Two equal rooms joined by two doors

The hard box 0 < x < 20, 0 < y < 10 has a thin hard wall at x = 10, open for 0 < y < 2 and 3 < y < 6. Bound the lowest levels of the continuum −∇².

Bounds, including those on the lowest level's shift, are rounded outwards (lower ones down, upper ones up). Gaps and the shift come from the printed numbers.

Without the wall, the first levels are π²/80 = 0.1234 and π²/50 = 0.1973921. With the doors shut, the first is π²/50 = 0.1973921. At energy E, the mode sin qy with q = mπ/10 has κ = √(q² − E), and with unit value at the wall and zero at both ends, its slope drops there by D = 2κ coth 10κ.

Weinstein's method lowers the levels by relaxing ψ = 0 on the wall to the single condition ∫gψ dy = 0. Take g = 5 on (2, 2.25), 3 on (2.25, 2.75), 9 on (2.75, 3), 12 on (6, 6.25) and 2 on (6.25, 10), so that G = ∫g sin qy dy = [5 cos(2q) − 2 cos(9q/4) + 6 cos(11q/4) − 9 cos(3q) + 12 cos(6q) − 10 cos(25q/4) − 2 cos(10q)]/q. At E = 0.179:

m | κ | D | G | G²/D ≤
1 | 0.28338i | −1.783 | 10.344 | −60.01
2 | 0.4645 | 0.9292 | −2.487 | 6.66
3 | 0.8422 | 1.684 | 5.743 | 19.59
4 | 1.1833 | 2.367 | 0.907 | 0.35
5 | 1.5127 | 3.025 | −3.953 | 5.17
6 | 1.837 | 3.674 | −6.927 | 13.07
7 | 2.158 | 4.316 | 1.430 | 0.48
8 | 2.4774 | 4.955 | 0.116 | 0.01
9 | 2.7956 | 5.591 | 0.805 | 0.12
10 | 3.113 | 6.226 | 3.588 | 2.07

The later terms add at most 11.61, for a total of at most −0.88. A negative total means that the constraint removes the one level below E, so λ₁ ≥ 0.179. From above, let ψ solve −∇²ψ = Eψ in each room. Across the doors it is piecewise linear, with 0 at the ends and 1 at 1, 2 at 1.5, 4 at 3.5, 6 at 4.5 and 5 at 5.5. Its transform is F = [−sin(q) + 6 sin(3q/2) − 4 sin(2q) − 8 sin(3q) + 6 sin(7q/2) + 3 sin(9q/2) + 9 sin(11q/2) − 10 sin(6q)]/q². At E = 0.184:

m | κ | D | F | F²D ≤
1 | 0.29207i | −2.601 | 12.963 | −437.0
2 | 0.4591 | 0.9184 | 4.386 | 17.7
3 | 0.8392 | 1.678 | −7.782 | 101.7
4 | 1.181 | 2.362 | −2.903 | 20.0
5 | 1.511 | 3.022 | 6.276 | 119.1
6 | 1.8355 | 3.671 | 4.072 | 60.9
7 | 2.157 | 4.314 | −1.202 | 6.3
8 | 2.4764 | 4.953 | −0.722 | 2.6
9 | 2.7947 | 5.589 | −0.139 | 0.2
10 | 3.112 | 6.224 | −1.824 | 20.8

The later terms add at most 60.7, for a total of at most −27. This has the sign of ∫|∇ψ|² − Eψ², so λ₁ ≤ 0.184. With several functions of each kind the sums become matrices, whose negative eigenvalues count the levels. The first row below starts afresh, with a constant g on each piece of wall and a single hat function in each door, and later rows subdivide these, most finely near the wall's tips. Levels that the first row already fixes to within 0.05% are left out.

functions g, ψ | λ₁ | λ₃ | λ₄ | λ₁'s gap/shift | time
2, 2 | 0.173 to 0.187 | 0.400 to 0.445 | 0.4883 to 0.4925 | 89% | 0.1 s
8, 8 | 0.1808 to 0.1824 | 0.4240 to 0.4298 | 0.4900 to 0.4908 | 10% | 0.1 s
16, 17 | 0.18140 to 0.18179 | 0.4261 to 0.4276 | 0.4904 to 0.4906 | 2.5% | 0.2 s
33, 36 | 0.181572 to 0.181606 | 0.4267 to 0.4269 | 0.4904 to 0.4905 | 0.22% | 0.5 s

The shift of λ₁ from the shut room is 0.01578 to 0.01583, and the table divides by the first. This shift is also the splitting from the lowest odd state, since that ignores the doors.